Delsarte–Yudin bounds for 92 pure states on ℂP³ with the frame potential (1 − r²)^(7/2)

N = 92 pure states of a system with 4 levels act as classical particles. Unit vectors x and y have the distance r = √(1 − |⟨x,y⟩|²). The energy E sums (1 − r²)^(7/2) over all 4186 pairs, and E₀ is its minimum. Particles may coincide.

Bounds are rounded outwards (lower ones down, upper ones up). Gaps and the slack on the trial come from the printed bounds, and shares of the slack are rounded so that they add up.

With t = |⟨x,y⟩|², a pair has f(t) = t^(7/2). The zonal polynomials of ℂP³ are P₁ = (4t − 1)/3, P₂ = (15t² − 10t + 1)/6, P₃ = (56t³ − 63t² + 18t − 1)/10, P₄ = (210t⁴ − 336t³ + 168t² − 28t + 1)/15, P₅ = (792t⁵ − 1650t⁴ + 1200t³ − 360t² + 40t − 1)/21, … By the addition theorem, each structure factor S_k = 1 + (1/46) Σ_pairs P_k(t) is a sum of squares. For h = Σ c_k P_k,
E = 4232 c₀ − 46 h(1) + Σ_pairs (f − h) + 46 Σ_(k≥1) c_k S_k,
so E₀ ≥ 4232 c₀ − 46 h(1) if h ≤ f and c₁, c₂, … ≥ 0. Numerically f = 0.0373 + 0.261 P₁ + 0.430 P₂ + 0.242 P₃ + 0.0318 P₄ − 0.00320 P₅ + 0.000787 P₆ − 0.000273 P₇ + … The negative P₅ term rules out h = f.

Linear programs find h, and interval arithmetic proves h ≤ f. The dual optimum (uncertified) gives a particle w partners at each contact point t, and its first negative S_k shows the least degree worth trying next.
degree | t (w) with w ≥ 0.01 | f(t) | lower bound | next S_k ≤ −0.002 (k ≤ 14) | seconds
1 | 0.242 (91) | 0.007 | 29.0 | S₂ = −7.2 | 0.02
2 | 0 (32), 0.373 (59) | 0, 0.032 | 85.8 | S₃ = −3.0 | 0.05
3 | 0.099 (55.2), 0.463 (35.8) | 0.0003, 0.068 | 111.772 | S₆ = −0.019 | 0.04
6 | 0 (0.2), 0.099 (55.1), 0.463 (35.7) | 0, 0.0003, 0.068 | 111.783 | – | 0.04

The best of 99 descents has, numerically, 92 inequivalent sites, with t from 0.001 to 0.606. Its S_k start 3.2×10⁻⁵, 0.00045, 0.0035, 0.76, 2.1, 0.57, 0.83. Its verified energy gives 111.783 ≤ E₀ ≤ 112.709. Random positions average 156.12, so the correlation energy (the amount that the upper bound saves) is 43.41. Relative to the correlation energy, the gap is 193% at degree 1, 62% at 2, 2.2% at 3 and 2.1% at 6.

A short certificate is exactly
h = 0.03615 + 0.2529 P₁ + 0.4039 P₂ + 0.2046 P₃,
with h ≤ f proved on 11 subintervals. It has h(1) = 0.89755 against f(1) = 1, so E₀ ≥ 111.69. Its slack on the trial is 1.02. From unrounded values, the S_k supply 4.1% of that, including S₃ (3.3%). The table shares out the rest, assigning the trial's pairs to the nearest local minimum of f − h.
t | P₁, P₂, P₃ | f | h | pairs | share of slack
0.098 | −0.203, 0.027, 0.021 | 0.00029 | 0.00027 | 2566 | 55.7%
0.463 | 0.284, −0.069, −0.061 | 0.06754 | 0.06753 | 1620 | 40.2%

The same h gives E₀ ≥ 0.018075N² − 0.448775N for every N.
N | lower | upper
90 | 106.01 | 107.05
91 | 108.84 | 109.90
92 | 111.69 | 112.709
93 | 114.59 | 115.66
94 | 117.52 | 118.53